How few T2′ squares a good lower bound needs

Example 1: bromoethane with its C2–Br bond stretched to 3.30 Å, in the valence orbitals of 6-31G

Bromoethane (C₂H₅Br, SMILES CCBr, with its heavy atoms numbered from the left), with its C2–Br bond stretched from 1.96 to 3.30 Å. Its nuclei are fixed at these points, in Å:
C1 −0.054 2.897 0
C2 1.038 1.85 0
Br −0.236 −1.194 0
H4 −0.682 2.799 0.883
H5 −0.682 2.799 −0.883
H6 0.395 3.888 0
H7 1.661 1.913 0.891
H8 1.661 1.913 −0.891
We keep 20 electrons in 17 localized RHF/6-31G valence orbitals, freeze 32 core electrons and leave out everything beyond the span of the intrinsic atomic orbitals (built on a minimal ANO-RCC basis). Filled in Hartree–Fock: 1 = σ(C1–C2), 2 = σ(C1–H4), 3 = σ(C1–H5), 4 = σ(C1–H6), 5 = σ(C2–Br), 6 = σ(C2–H7), 7 = σ(C2–H8), 8 = s(Br), 9 = p(Br), 10 = pz(Br). Empty: 11 = σ*(C1–C2), 12 = σ*(C1–H4), 13 = σ*(C1–H5), 14 = σ*(C1–H6), 15 = σ*(C2–Br), 16 = σ*(C2–H7), 17 = σ*(C2–H8).

H is the Hamiltonian in these orbitals, defined by its integrals rounded to doubles, and E₀ is its lowest singlet energy, in this finite basis and not the continuum. Energies are in millihartree, measured from the Hartree–Fock energy, rounded to −2650.54562 hartree. Hartree–Fock means the solution that our iterations reach, which need not be the lowest. Bounds are proved, rounding errors included, and other numbers are only computed. The bounds are rounded outwards, and the windows between them come from the printed numbers, as do percentages. A solve can stop short of its optimum, usually by under 0.1 millihartree, so two solves of the same program can differ slightly.

A lower bound L comes from a semidefinite program that writes H − L as a sum of squares, plus terms that vanish at this electron number and spin. The P, Q and G conditions supply the squares O†O in which O is a sum of terms a_p a_q (P), of terms a†_p a†_q (Q), or of terms a†_p a_q and a constant (G). The T2′ condition supplies (C + u)†(C + u) + (C + v)(C + v)†, whose three-body parts cancel. Here C is a sum of cubic terms a†_p a_q a_r, and u and v are sums of single annihilators. We use the doublet part of T2′, in which C has spin ½ and is a sum of terms E_pq a_r, where E_pq = a†_p↑ a_q↑ + a†_p↓ a_q↓. The dual program minimizes the energy over one- and two-electron density matrices that give the vanishing terms a zero mean and no allowed square a negative one. No real state need have these relaxed density matrices. A square's mean is a quadratic form in its coefficients, so each condition says that this form's matrix has no negative eigenvalue. To write it, we normal-order the terms with respect to Hartree–Fock, and count distinct products of spin-orbital operators as orthonormal.

An upper bound comes from a trial state, for which we try two or more choices of orbitals and starting point, suggested by a rough solve with T2′, and keep the most promising. Apart from the bound, we compute the state's second-order perturbation correction, from a random sample of its terms if there are too many to sum.

A selected-CI trial state of about 1 million determinants in localized orbitals gives E₀ ≤ −174.7, and second-order perturbation theory would lower its energy by 0.02. P, Q and G give E₀ ≥ −228.1, so the window between the bounds is 53.4 wide.

With T2′ in full, E₀ ≥ −176.1, a window of 1.4. The certificate isn't unique, since a conserved quantity such as N̂ times an annihilator can be moved between C and u and v. We move all of those out of C, which makes its coefficients traceless. We count a doublet of squares as one, and call the sum of its squared coefficients its weight. The certificate then has 19 orthogonal T2′ squares that weigh over 1 millihartree, and their weights are 1500, 1400, 1300, 1300, 1200, 1200, 1100, 1000, 950, 620, 590, 500, 470, 400, 210, 42, 11, 7.3 and 2.7. That count can be set by how many squares our solver starts with (one for each orbital and four more), and need not be what the optimum requires.

A solver that stores the squares themselves pays for each one, so we now limit their number, and leave P, Q and G unlimited. The problem is no longer convex, so these bounds are proved but may not be the best at each rank. Each new square starts from a lowest eigenvector of the whole T2′ matrix at the present relaxed density matrices, and then all the squares are optimized again. We try the ranks 1 to 6, 8, 10 and 13, and stop early if we have 98.5% of the gain of T2′ in full. Eigenvalues are in thousandths. We rotate the squares among themselves so that their u and v are concentrated on few orbitals, and show their largest coefficients, in √hartree, for annihilators of spin up and with the doublet's whole weight. We show them up to rank 6, and at the last rank. E(p,q) is E_pq.

Rank 1. The lowest eigenvalues beforehand are −38.7, −36.5, −35.9, −33.4 and −30.6.
Square 1 weighs 2000 and is led by σ*(C1–C2): v = 0.74 a1 + 0.30 a6 + 0.30 a7 + …, u = 0.87 a11 + …, C = 0.07 E(11,1) a1 + 0.07 E(1,14) a4 − 0.07 E(1,4) a14 + …
This gives E₀ ≥ −207.0, a window of 32.3, and gains 21.1.

Rank 2. The lowest eigenvalues beforehand are −30.0, −27.2, −23.5, −22.7 and −21.4.
Square 1 weighs 5400: v = 0.14 a4 − 0.11 a5 + 0.08 a7 − 0.07 a15 + …, u = −0.07 a5 + …, C = 0.65 E(14,14) a14 + 0.36 E(17,17) a17 − 0.33 E(13,3) a13 + …
Square 2 weighs 2000 and is led by σ*(C1–C2): v = 0.65 a1 + 0.41 a7 + 0.38 a6 + …, u = 0.91 a11 + …, C = −0.10 E(17,17) a17 − 0.10 E(14,4) a14 + 0.09 E(1,1) a11 + …
This gives E₀ ≥ −194.7, a window of 20.0, and gains 12.3.

Rank 3. The lowest eigenvalues beforehand are −16.3, −14.9, −13.8, −13.2 and −12.5.
Square 1 weighs 4100: v = 0.09 a5 − 0.06 a7 − 0.05 a1 + 0.05 a15 + …, u = 0.05 a5 + …, C = −0.43 E(17,17) a17 − 0.27 E(7,7) a17 − 0.25 E(17,17) a7 + …
Square 2 weighs 3700: v = 0.21 a4 − 0.07 a1 + …, u = 0.08 a5 + …, C = 0.39 E(6,6) a6 + 0.36 E(16,16) a6 + 0.25 E(14,12) a2 + …
Square 3 weighs 2000 and is led by σ*(C1–C2): v = 0.70 a1 + 0.33 a7 + 0.28 a6 + …, u = 0.90 a11 + …, C = 0.10 E(17,16) a6 + 0.09 E(6,6) a7 + 0.09 E(6,6) a6 + …
This gives E₀ ≥ −189.0, a window of 14.3, and gains 5.7.

Rank 4. The lowest eigenvalues beforehand are −11.1, −9.7, −9.5, −9.2 and −8.5.
Square 1 weighs 3500: v = 0.09 a5 − 0.07 a1 + 0.07 a3 + …, u = −0.06 a15 + 0.06 a5 + …, C = −0.32 E(16,16) a16 − 0.26 E(7,7) a7 + 0.24 E(16,6) a16 + …
Square 2 weighs 3500: v = 0.25 a4 − 0.07 a1 + 0.06 a5 + …, u = 0.08 a14 + 0.07 a5 + …, C = 0.41 E(16,16) a6 + 0.34 E(6,6) a6 + 0.29 E(14,14) a14 + …
Square 3 weighs 1900 and is led by σ*(C2–H8): v = 0.72 a1 + 0.37 a4 + 0.33 a3 + 0.32 a2 + …, u = 0.89 a17 + …, C = 0.08 E(17,7) a7 + 0.06 E(16,17) a16 + 0.05 E(6,6) a11 + …
Square 4 weighs 1800 and is led by σ*(C1–C2): v = 0.35 a7 − 0.31 a4 + 0.29 a1 + 0.28 a6 + …, u = 0.92 a11 + …, C = 0.11 E(16,16) a6 − 0.09 E(17,17) a1 − 0.08 E(7,7) a1 + …
This gives E₀ ≥ −184.9, a window of 10.2, and gains 4.1.

Rank 5. The lowest eigenvalues beforehand are −8.3, −7.2, −6.7, −6.4 and −6.1.
Square 1 weighs 3200: v = 0.10 a5 − 0.09 a1 + 0.09 a2 + 0.07 a3 + …, u = 0.07 a5 + …, C = −0.40 E(7,7) a7 − 0.25 E(14,4) a14 − 0.22 E(17,17) a7 + …
Square 2 weighs 2500: v = 0.33 a4 − 0.16 a2 − 0.15 a3 + …, u = 0.13 a14 + 0.07 a5 + …, C = 0.27 E(14,14) a14 + 0.21 E(14,13) a3 − 0.21 E(14,4) a14 + …
Square 3 weighs 2000 and is led by σ*(C2–H8): v = 0.77 a1 + 0.32 a3 + 0.31 a2 + 0.30 a4 + …, u = 0.88 a17 + …, C = 0.08 E(17,7) a7 + 0.05 E(15,15) a11 − 0.05 E(13,13) a11 + …
Square 4 weighs 1700 and is led by σ*(C2–H7): v = −0.71 a6 − 0.25 a7 + …, u = 0.95 a16 + …, C = −0.10 E(16,6) a16 + 0.07 E(6,6) a16 − 0.07 E(6,16) a6 + …
Square 5 weighs 1600 and is led by σ*(C1–C2): v = −0.45 a4 − 0.35 a2 − 0.27 a3 + 0.20 a7 + …, u = 0.89 a11 + …, C = −0.09 E(14,14) a14 + 0.08 E(1,1) a11 + 0.07 E(11,4) a14 + …
This gives E₀ ≥ −182.1, a window of 7.4, and gains 2.8.

Rank 6. The lowest eigenvalues beforehand are −6.4, −5.4, −5.2, −4.3 and −4.2.
Square 1 weighs 2100 and is led by σ*(C1–H4): v = −0.56 a2 − 0.39 a4 − 0.38 a3 + …, u = 0.95 a12 + …, C = −0.13 E(12,13) a3 + 0.13 E(12,3) a13 + 0.12 E(2,2) a12 + …
Square 2 weighs 1900 and is led by σ*(C2–H7): v = −0.73 a6 − 0.25 a1 − 0.21 a7 + …, u = 1.01 a16 + …, C = −0.10 E(16,6) a16 + 0.09 E(6,6) a16 + 0.07 E(16,6) a6 + …
Square 3 weighs 1900 and is led by σ*(C2–H8): v = 0.58 a7 + 0.48 a1 + 0.23 a4 + …, u = 1.03 a17 + …, C = −0.13 E(17,17) a7 + 0.08 E(7,7) a17 − 0.08 E(7,7) a7 + …
Square 4 weighs 1900 and is led by σ*(C1–C2): v = −0.37 a1 − 0.37 a4 + 0.31 a7 + …, u = 0.95 a11 + …, C = 0.13 E(11,3) a13 − 0.11 E(11,13) a3 − 0.10 E(12,3) a13 + …
Square 5 weighs 1700 and is led by σ*(C1–H6): v = 0.42 a4 − 0.29 a1 − 0.20 a2 + …, u = 0.98 a14 + …, C = 0.14 E(4,4) a14 + 0.14 E(14,13) a3 − 0.12 E(14,3) a13 + …
Square 6 weighs 1200 and is led by σ*(C2–Br): v = 0.17 a4 − 0.14 a5 − 0.13 a7 − 0.11 a1 + …, u = 0.40 a15 + …, C = −0.21 E(8,5) a8 − 0.17 E(8,8) a5 − 0.15 E(9,9) a5 + …
This gives E₀ ≥ −179.6, a window of 4.9, and gains 2.5.

Rank 8. The lowest eigenvalues beforehand are −4.0, −3.5, −3.0, −2.7 and −2.3.
This gives E₀ ≥ −177.0, a window of 2.3, and gains 2.6.

Rank 10. The lowest eigenvalues beforehand are −1.5, −1.1, −1.0, −1.0 and −0.9.
Square 1 weighs 1700 and is led by σ*(C1–H6): v = −0.44 a2 − 0.40 a1 + …, u = 1.09 a14 + …, C = 0.10 E(4,4) a14 + 0.08 E(14,4) a4 − 0.06 E(14,4) a14 + …
Square 2 weighs 1700 and is led by σ*(C1–H5): v = −0.48 a3 − 0.27 a1 + …, u = 1.08 a13 + …, C = 0.13 E(3,3) a13 − 0.10 E(13,3) a13 − 0.08 E(3,3) a3 + …
Square 3 weighs 1500 and is led by σ*(C2–H7): v = −0.42 a6 + …, u = 1.05 a16 + …, C = 0.11 E(6,6) a16 − 0.09 E(16,6) a16 + 0.07 E(16,6) a6 + …
Square 4 weighs 1500 and is led by σ*(C1–H4): v = −0.28 a1 − 0.25 a2 + …, u = 1.09 a12 + …, C = 0.14 E(2,2) a12 − 0.09 E(12,2) a12 − 0.08 E(2,2) a2 + …
Square 5 weighs 1500 and is led by σ*(C1–C2): u = 1.03 a11 + …, C = −0.12 E(6,6) a1 − 0.12 E(16,16) a1 − 0.12 E(7,7) a1 + …
Square 6 weighs 1400 and is led by σ*(C2–H8): v = −0.33 a6 + …, u = 1.08 a17 + …, C = 0.10 E(7,7) a17 + 0.09 E(17,7) a7 − 0.06 E(17,17) a7 + …
Square 7 weighs 1100 and is led by σ(C2–H8): v = 0.72 a7 + 0.48 a6 + 0.40 a1 + …, C = −0.12 E(17,17) a7 − 0.08 E(7,7) a7 − 0.07 E(16,16) a6 + …
Square 8 weighs 810 and is led by σ(C1–H6): v = 0.75 a4 + 0.20 a2 + …, C = −0.13 E(14,14) a4 − 0.07 E(14,14) a15 − 0.06 E(4,4) a15 + …
Square 9 weighs 760 and is led by σ*(C2–Br): v = −0.09 a1 + …, u = 0.42 a15 − 0.11 a5 + …, C = −0.22 E(8,5) a8 − 0.17 E(8,8) a5 − 0.16 E(9,9) a5 + …
Square 10 weighs 470 and is led by σ(C1–H5): v = 0.37 a3 + 0.35 a2 − 0.25 a1 + …, C = −0.06 E(13,13) a3 − 0.06 E(12,12) a2 + 0.05 E(11,11) a1 + …
This gives E₀ ≥ −176.5, a window of 1.8, and gains 0.5.

Of the 52.0 that T2′ can gain, rank 1 gets 41%, rank 3 gets 75% and rank 6 gets 93%.

Example 2: bromoethane, in the valence orbitals of 6-31G

The definitions and methods carry over from above, with every symbol now referring to this example.

Bromoethane (C₂H₅Br, SMILES CCBr, with its heavy atoms numbered from the left). Its nuclei are fixed at these points, in Å:
C1 −0.402 2.064 0
C2 0.69 1.018 0
Br −0.067 −0.79 0
H4 −1.031 1.967 0.883
H5 −1.031 1.967 −0.883
H6 0.047 3.056 0
H7 1.313 1.081 0.891
H8 1.313 1.081 −0.891
We keep 20 electrons in 17 localized RHF/6-31G valence orbitals, freeze 32 core electrons and leave out everything beyond the span of the intrinsic atomic orbitals (built on a minimal ANO-RCC basis). Filled in Hartree–Fock: 1 = σ(C1–C2), 2 = σ(C1–H4), 3 = σ(C1–H5), 4 = σ(C1–H6), 5 = σ(C2–Br), 6 = σ(C2–H7), 7 = σ(C2–H8), 8 = s(Br), 9 = p(Br), 10 = pz(Br). Empty: 11 = σ*(C1–C2), 12 = σ*(C1–H4), 13 = σ*(C1–H5), 14 = σ*(C1–H6), 15 = σ*(C2–Br), 16 = σ*(C2–H7), 17 = σ*(C2–H8).

Energies are in millihartree, measured from the Hartree–Fock energy, rounded to −2650.66492 hartree.

A selected-CI trial state of about 1 million determinants in localized orbitals gives E₀ ≤ −150.4, and second-order perturbation theory would lower its energy by 0.02. P, Q and G give E₀ ≥ −198.6, so the window between the bounds is 48.2 wide.

With T2′ in full, E₀ ≥ −151.3, a window of 0.9. The certificate then has 18 orthogonal T2′ squares that weigh over 1 millihartree, and their weights are 1700, 1500, 1300, 1300, 1200, 1100, 1000, 1000, 970, 860, 780, 770, 680, 590, 460, 360, 360 and 12.

Rank 1. The lowest eigenvalues beforehand are −32.7, −32.5, −29.3, −27.1 and −26.2.
Square 1 weighs 2400 and is led by σ*(C1–C2): v = −0.83 a1 + …, u = 0.84 a11 + …, C = 0.13 E(1,12) a2 + 0.13 E(1,13) a3 + 0.11 E(1,14) a4 + …
This gives E₀ ≥ −178.4, a window of 28.0, and gains 20.2.

Rank 2. The lowest eigenvalues beforehand are −21.2, −19.7, −18.5, −18.4 and −17.8.
Square 1 weighs 5900: v = 0.08 a6 − 0.05 a5 − 0.03 a3 + …, u = 0.08 a15 − 0.02 a17 + …, C = 0.49 E(16,16) a16 + 0.37 E(6,6) a16 + 0.32 E(13,3) a13 + …
Square 2 weighs 2900 and is led by σ(C1–C2): v = 0.80 a1 + …, u = −0.79 a11 + …, C = −0.18 E(11,4) a14 − 0.17 E(11,2) a12 − 0.16 E(11,3) a13 + …
This gives E₀ ≥ −167.2, a window of 16.8, and gains 11.2.

Rank 3. The lowest eigenvalues beforehand are −10.0, −9.4, −8.1, −8.0 and −7.9.
Square 1 weighs 5700: v = 0.05 a6 − 0.04 a5 + 0.03 a7 + …, u = 0.04 a15 + 0.02 a16 + …, C = 0.58 E(16,16) a16 + 0.38 E(14,4) a14 + 0.35 E(13,3) a13 + …
Square 2 weighs 3100 and is led by σ*(C1–C2): v = −0.39 a4 − 0.39 a2 − 0.39 a3 + …, u = 0.91 a11 + …, C = −0.18 E(11,12) a2 − 0.18 E(11,13) a3 − 0.17 E(11,14) a4 + …
Square 3 weighs 1900 and is led by σ(C1–C2): v = 0.76 a1 + 0.29 a6 + 0.26 a7 + 0.18 a5 + …, u = −0.62 a15 + …, C = −0.17 E(8,8) a8 − 0.17 E(17,17) a17 − 0.11 E(4,4) a11 + …
This gives E₀ ≥ −162.3, a window of 11.9, and gains 4.9.

Rank 4. The lowest eigenvalues beforehand are −6.7, −6.0, −5.8, −5.5 and −5.4.
Square 1 weighs 5000: v = −0.04 a5 + 0.03 a6 + …, u = 0.04 a15 + 0.03 a16 + 0.03 a14 + …, C = 0.47 E(16,16) a16 + 0.38 E(17,17) a7 + 0.34 E(17,17) a17 + …
Square 2 weighs 2700 and is led by σ*(C1–C2): v = −0.50 a4 − 0.43 a3 − 0.41 a2 − 0.20 a1 + …, u = 0.87 a11 + …, C = 0.17 E(13,13) a13 + 0.16 E(14,14) a14 − 0.15 E(11,13) a3 + …
Square 3 weighs 2000 and is led by σ(C1–C2): v = 0.81 a1 + 0.22 a6 + …, u = −0.34 a14 − 0.25 a15 + …, C = 0.19 E(17,7) a17 + 0.15 E(14,4) a14 − 0.13 E(14,14) a11 + …
Square 4 weighs 1800 and is led by σ(C2–H7): v = 0.51 a6 + 0.43 a7 + 0.24 a5 + 0.11 a1 + …, u = −0.49 a15 + …, C = −0.18 E(16,16) a16 − 0.16 E(14,4) a14 − 0.13 E(8,8) a8 + …
This gives E₀ ≥ −159.7, a window of 9.3, and gains 2.6.

Rank 5. The lowest eigenvalues beforehand are −5.0, −4.5, −4.1, −4.0 and −4.0.
Square 1 weighs 4400: v = 0.07 a2 − 0.05 a5 + 0.02 a7 + …, u = 0.05 a15 − 0.03 a12 + …, C = 0.61 E(17,17) a17 + 0.40 E(12,2) a12 + 0.33 E(7,7) a17 + …
Square 2 weighs 2100 and is led by σ*(C1–C2): v = −0.50 a2 − 0.26 a3 + …, u = 0.95 a11 + …, C = 0.20 E(17,17) a17 + 0.15 E(13,13) a13 − 0.15 E(12,2) a12 + …
Square 3 weighs 2000 and is led by σ*(C1–H6): v = −0.71 a4 − 0.31 a2 − 0.29 a3 + …, u = 0.95 a14 + …, C = −0.15 E(14,4) a14 + 0.09 E(4,4) a14 − 0.07 E(4,14) a4 + …
Square 4 weighs 1800 and is led by σ*(C2–H7): v = −0.71 a6 − 0.21 a7 + …, u = 0.96 a16 + …, C = −0.12 E(16,6) a16 + 0.11 E(6,6) a16 − 0.07 E(6,16) a6 + …
Square 5 weighs 1700 and is led by σ(C1–C2): v = 0.80 a1 + 0.25 a6 + 0.24 a7 + …, u = −0.57 a15 + …, C = −0.23 E(8,8) a8 + 0.12 E(8,5) a8 − 0.12 E(17,17) a17 + …
This gives E₀ ≥ −156.5, a window of 6.1, and gains 3.2.

Rank 6. The lowest eigenvalues beforehand are −3.6, −3.1, −3.0, −2.7 and −2.6.
Square 1 weighs 3600: v = 0.07 a2 − 0.07 a5 + …, u = 0.07 a13 + 0.05 a15 − 0.04 a12 + …, C = 0.41 E(12,2) a12 + 0.28 E(13,3) a13 + 0.24 E(5,15) a5 + …
Square 2 weighs 2000 and is led by σ*(C1–C2): v = −0.49 a2 − 0.29 a3 + …, u = 0.97 a11 + …, C = 0.16 E(13,13) a13 − 0.14 E(12,2) a12 − 0.12 E(13,3) a13 + …
Square 3 weighs 2000 and is led by σ*(C1–H6): v = −0.68 a4 − 0.29 a3 − 0.28 a2 + …, u = 0.97 a14 + …, C = −0.15 E(14,4) a14 + 0.10 E(4,4) a14 + 0.08 E(12,14) a12 + …
Square 4 weighs 1800 and is led by σ*(C2–H7): v = −0.70 a6 + …, u = 1.00 a16 + …, C = −0.11 E(16,6) a16 + 0.11 E(6,6) a16 + 0.07 E(16,6) a6 + …
Square 5 weighs 1600 and is led by σ*(C2–H8): v = −0.60 a7 + 0.21 a1 + …, u = 0.99 a17 + …, C = −0.11 E(17,7) a17 + 0.10 E(7,7) a17 + 0.07 E(17,7) a7 + …
Square 6 weighs 1600 and is led by σ(C1–C2): v = 0.75 a1 + 0.41 a7 + 0.21 a6 + …, u = −0.61 a15 + …, C = −0.23 E(8,8) a8 + 0.12 E(8,5) a8 − 0.10 E(8,15) a8 + …
This gives E₀ ≥ −154.9, a window of 4.5, and gains 1.6.

Rank 8. The lowest eigenvalues beforehand are −2.4, −2.3, −2.0, −1.9 and −1.7.
Square 1 weighs 1900 and is led by σ*(C1–H6): v = −0.40 a3 − 0.27 a4 + …, u = 1.16 a14 + …, C = 0.15 E(4,4) a14 − 0.12 E(4,4) a4 + 0.09 E(14,4) a4 + …
Square 2 weighs 1800 and is led by σ*(C1–H5): v = −0.38 a2 − 0.27 a4 + …, u = 1.17 a13 + …, C = 0.14 E(3,3) a13 − 0.11 E(3,3) a3 + 0.09 E(13,3) a3 + …
Square 3 weighs 1800 and is led by σ*(C2–H7): v = −0.43 a6 + …, u = 1.15 a16 + …, C = 0.16 E(6,6) a16 − 0.12 E(6,6) a6 − 0.09 E(16,6) a16 + …
Square 4 weighs 1700 and is led by σ*(C2–H8): v = −0.38 a7 + …, u = 1.15 a17 + …, C = 0.16 E(7,7) a17 − 0.13 E(7,7) a7 − 0.09 E(17,7) a17 + …
Square 5 weighs 1700 and is led by σ*(C1–H4): v = −0.29 a4 + …, u = 1.18 a12 + …, C = 0.14 E(2,2) a12 − 0.10 E(2,2) a2 + 0.09 E(12,2) a2 + …
Square 6 weighs 1700 and is led by σ*(C1–C2): v = −0.24 a2 − 0.23 a3 + …, u = 1.12 a11 + …, C = 0.09 E(1,1) a11 + 0.08 E(11,1) a1 + 0.06 E(3,3) a1 + …
Square 7 weighs 1600 and is led by σ*(C2–Br): v = −0.35 a5 − 0.30 a7 − 0.26 a1 − 0.19 a6 + …, u = 0.84 a15 + …, C = 0.22 E(8,8) a8 − 0.17 E(8,5) a8 − 0.16 E(8,8) a5 + …
Square 8 weighs 1500 and is led by σ(C1–C2): v = 0.40 a1 + 0.11 a7 + 0.10 a6 − 0.08 a9 + …, C = 0.22 E(8,5) a8 − 0.20 E(8,8) a8 + 0.18 E(8,5) a5 + …
This gives E₀ ≥ −152.0, a window of 1.6, and gains 2.9.

Of the 47.3 that T2′ can gain, rank 1 gets 43%, rank 3 gets 77% and rank 6 gets 92%.